Ground-state bootstrap of a double well coupled to three harmonic modes

On the whole of ℝ⁴, with ħ = 1, H = ½(p_x² + p_y² + p_z² + p_w²) + V and
  V = 0.25(x² − 1)² + 0.5(y − x)² + 2(z − y)² + 3(w − x²/4)².
Bound the ground energy E₀ on both sides.

Bounds, including derived ones, are rounded outwards (lower ones down, upper ones up). Widths and growth factors come from the printed numbers, and keep two significant digits.

Expanded, V = 0.4375x⁴ − 1.5x²w − xy + 2.5y² − 4yz + 2z² + 3w² + 0.25. The ground state is invariant under (x, y, z) → (−x, −y, −z). The partial derivatives of V are
  V_x = 1.75x³ − 3xw − y
  V_y = −x + 5y − 4z
  V_z = −4y + 4z
  V_w = −1.5x² + 6w
Stationarity, ⟨[H, O]⟩ = 0, gives
  O = xp_x: ⟨p_x²⟩ = 1.75⟨x⁴⟩ − 3⟨x²w⟩ − ⟨xy⟩
  O = yp_y: ⟨p_y²⟩ = −⟨xy⟩ + 5⟨y²⟩ − 4⟨yz⟩
  O = zp_z: ⟨p_z²⟩ = −4⟨yz⟩ + 4⟨z²⟩
  O = wp_w: ⟨p_w²⟩ = −1.5⟨x²w⟩ + 6⟨w²⟩
  O = p_w: −1.5⟨x²⟩ + 6⟨w⟩ = 0
  O = xp_y − yp_x: −1.75⟨x³y⟩ + 3⟨xyw⟩ − ⟨x²⟩ + 5⟨xy⟩ − 4⟨xz⟩ + ⟨y²⟩ = 0
So E₀ = ⟨ε⟩, with ε = 1.3125x⁴ − 3.75x²w − 2xy + 5y² − 8yz + 4z² + 6w² + 0.25.

Every state has ⟨O†O⟩ ≥ 0, and the ground state also has ⟨O†[H, O]⟩ ≥ 0, as O cannot lower its energy. For O = ∂_x + W, with a polynomial W, these are ⟨P⟩ ≥ 0 and ⟨N⟩ ≥ 0, where
  P = xV_x + W² − W_x, N = ½V_xx − 2WV_x + 0.5|∇W|², and likewise in the other variables.

From below:
  O = ∂_x + 0.9x − 0.5y − 0.2z: P₁ = 1.75x⁴ − 3x²w + 0.81x² − 1.9xy − 0.36xz + 0.25y² + 0.2yz + 0.04z² − 0.9
  O = ∂_y − 0.5x + 1.8y − 1.2z: P₂ = 0.25x² − 2.8xy + 1.2xz + 8.24y² − 8.32yz + 1.44z² − 1.8
  O = ∂_z − 0.2x − 1.2y + 1.6z: P₃ = 0.04x² + 0.48xy − 0.64xz + 1.44y² − 7.84yz + 6.56z² − 1.6
  O = ∂_w + 2.4w − 0.6x²: P₄ = 0.36x⁴ − 4.38x²w + 11.76w² − 2.4
  ε − 0.486P₁ − 0.499P₂ − 0.48P₃ − 0.509P₄ + 0.01V_w = 0.27876x⁴ − 0.06258x²w − 0.55261x² + 0.0902xy − 0.11664xz + 0.07554y² − 0.18232yz + 0.1132z² + 0.01416w² + 0.06w + 3.5752
This equals 3.26 + Σ vᵀGv, where the positive pivots of G's Gaussian elimination show that it is a sum of squares:
  v = (w, x², 1), G = [0.01416, −0.03129, 0.03; −0.03129, 0.27876, −0.292805; 0.03, −0.292805, 0.3152], pivots ≈ 0.014, 0.21, 0.0069
  v = (z, y, x), G = [0.1132, −0.09116, −0.05832; −0.09116, 0.07554, 0.0451; −0.05832, 0.0451, 0.033], pivots ≈ 0.11, 0.0021, 0.0013
Hence E₀ ≥ 3.26.

Give weight 1 to x and weight 2 to y, z, w and each momentum. Both conditions, for all O up to a total weight, and stationarity, for products of two such O, form a semidefinite program in the moments. Its least and greatest ⟨H⟩ bound E₀, and its duals are checked exactly. The width between the bounds is relative to the zero-point energy, E₀ − min V ≈ 3.62.

constraints | free moments | lower | upper | width | seconds
⟨V⟩ with position moments only | 10 | 0 | none | — | 0.01
weight 2, without ⟨O†[H, O]⟩ ≥ 0 | 8 | 3.33 | none | — | 0.01
weight 2 (10 operators) | 8 | 3.33 | 3.91 | 0.16 | 0.02
weight 3 (18 operators) | 24 | 3.6133 | 3.690 | 0.021 | 0.05
weight 4 (54 operators) | 66 | 3.622091 | 3.622131 | 1.1×10⁻⁵ | 0.8
weight 5 (90 operators) | 176 | 3.62210089 | 3.62210148 | 1.6×10⁻⁷ | 10

Trial states give E₀ ≤ 4.08 (Hartree product) and E₀ ≤ 3.62210140 (20 oscillator states a variable). The bootstrap's upper bound passes the first at weight 2.

With constraints left out at weight 4, each bound's distance from the opposite end of the best interval, [3.62210089, 3.62210140], grows by the factor in brackets:

restriction | lower | upper
momenta appear in no product | 3.608 (×1400) | 3.81 (×6200)
no O above weight 2 mixes variables | 3.600 (×2100) | 3.720 (×3300)
no O of weight 4 acts on x | 3.6185 (×350) | 3.649 (×890)
no O of weight 4 acts on y | 3.62189 (×20) | 3.62281 (×24)
no O of weight 4 acts on z | 3.62190 (×19) | 3.62277 (×22)

The same constraints bound other means. The further columns are uncertified.

mean of | certified at weight 4 | a loose optimum at weight 2, without ⟨O†[H, O]⟩ ≥ 0 | Hartree product state
w | [0.13919, 0.13925] | 0.28 | 0.10
x² | [0.55679, 0.55699] | 1.106 | 0.40
y² | [0.63312, 0.63331] | 1.08 | 0.22
z² | [0.68922, 0.68940] | 1.12 | 0.25
w² | [0.23578, 0.23580] | 0.28 | 0.21
xy | [0.28308, 0.28328] | 0.76 | 0 within 10⁻⁴
z²w² | [0.17208, 0.17214] | not fixed | 0.054
y²w² | [0.16018, 0.16024] | not fixed | 0.048
x⁴ | [0.78177, 0.78201] | 1.224 | 0.43

The loose optimum has ⟨x⁴⟩/⟨x²⟩² = 1.00, as if |x| took a single value, while the true ratio is in [2.519, 2.523]. The covariance of x and y is in [0.28308, 0.28328], so they are correlated. O = 0.77x + 0.97y + z + 0.14xw − 0.06x³ has zero mean, ⟨O[H, O]⟩ ≤ 1.2217 and ⟨O²⟩ ≥ 3.3044, so E₁ − E₀ ≤ 0.370 (diagonalization gives 0.368).